A bulk donor with Weyl spin–orbit coupling, in a Zeeman field

In effective atomic units, H = ½p² + 0.2σ·p − 0.05σ_z − 1/r, with Pauli matrices σ. Enclose E, the second level with J_z = L_z + σ_z/2 = 1/2, in the 3D continuum.

Bounds are rounded outwards (lower ones down, upper ones up), and each ε up to which W ≥ 0 is proved is rounded down. Gaps and percentages come from the printed numbers.

Without the attraction, H₀ has the lowest band ½p² − √((0.2p_x)² + (0.2p_y)² + (0.2p_z − 0.05)²). At its minimum the spin lies along the field, and the energy is E₀ = −0.2²/2 − 0.05 = −0.07.

Giving 0.355p² to the attraction puts its second level in this sector, n = 2, at −0.125/0.71. Then the band of H₀ − 0.355p² starts at −0.2²/0.58 − 0.05 = −69/580. Together, E ≥ −0.2951.

To prove E ≥ ε, show that H − ε has at most one negative eigenvalue. For a share t of the kinetic energy, write H − ε = [t(p² + λ²)/2 − 1/r] + W. The bracket is diagonal in the Sturmians, which are Coulomb functions with the common exponent λ and ⟨1/r⟩ = 1, here times i^ℓ. Its entries are tλn − 1, with n = radial nodes + ℓ + 1, so only the first few are negative. If W ≥ 0, then W ≥ WP(PWP)⁻¹PW for any projector P (Aronszajn), and with P on a few Sturmians that leaves a finite matrix.

Now P takes all Sturmians with n ≤ N. The upper bound is Rayleigh–Ritz's in the same shells, with its own λ, and both are checked in interval arithmetic.
N | functions | λ | t | lower | upper | gap/binding | seconds, given λ
2 | 4 | 0.65 | 0.64 | −0.241 | −0.175 | 0.45 | 0.009
3 | 9 | 0.65 | 0.577 | −0.2195 | −0.2158 | 0.025 | 0.01
5 | 25 | 0.65 | 0.57 | −0.2182247 | −0.218209 | 1.1e-4 | 0.01
7 | 49 | 0.65 | 0.57 | −0.218220058 | −0.218220011 | 3.2e-7 | 0.01
The binding energy obeys 0.148220011 ≤ E₀ − E ≤ 0.148220058, and relative gaps use its lower end. The earlier lower bound falls short of the best upper one by 52% (shared kinetic energy).

Keeping only the lowest angular momenta, at N = 5 and the same λ, with t searched afresh:
max ℓ | its weight in ψ at N = 7 (uncertified) | lower | upper
0 | 0.0535 | −0.300 | −0.174
1 | 0.7097 | −0.238 | −0.2109
2 | 0.2301 | −0.21886 | −0.21723
3 | 0.0065 | −0.218231 | −0.218196

At N = 5 and λ = 0.65, a small t leaves more Sturmians with tλn < 1, and a large t makes W ≥ 0 fail sooner:
t | 1/(tλ) | W ≥ 0 is proved up to ε = | lower
0.06 | 25.6 | −0.0840 | none found
0.1 | 15.4 | −0.0934 | none found
0.3 | 5.13 | −0.1420 | −0.21836
0.57 | 2.70 | −0.2170 | −0.2182247
0.78 | 1.97 | −0.3057 | −0.3058

The best Ritz function's moments (uncertified) are ⟨1/r⟩ ≈ 0.275, ⟨r⟩ ≈ 4.71, ⟨σ·p⟩ ≈ −0.427 and ⟨σ_z⟩ ≈ 0.764.

Other levels, bounded the same way:
sector | level | lower | upper | level − E ≥ | ≤
J_z = −1/2 | 1 | −0.51337 | −0.51336 | −0.29515 | −0.29513
J_z = 3/2 | 1 | −0.22525 | −0.22524 | −0.00703 | −0.00701
J_z = −3/2 | 1 | −0.17927 | −0.17926 | 0.03895 | 0.03897
J_z = 1/2 | 1 | −0.60095 | −0.60094 | −0.38273 | −0.38271

Varying the Zeeman field:
Zeeman field | E₀ | binding at least | at most
0 | −0.02 | 0.17151 | 0.17153
0.025 | −0.045 | 0.15625 | 0.15627
0.05 | −0.07 | 0.14822 | 0.14823
0.1 | −0.12 | 0.14060 | 0.14061
0.2 | −0.22 | 0.13480 | 0.13481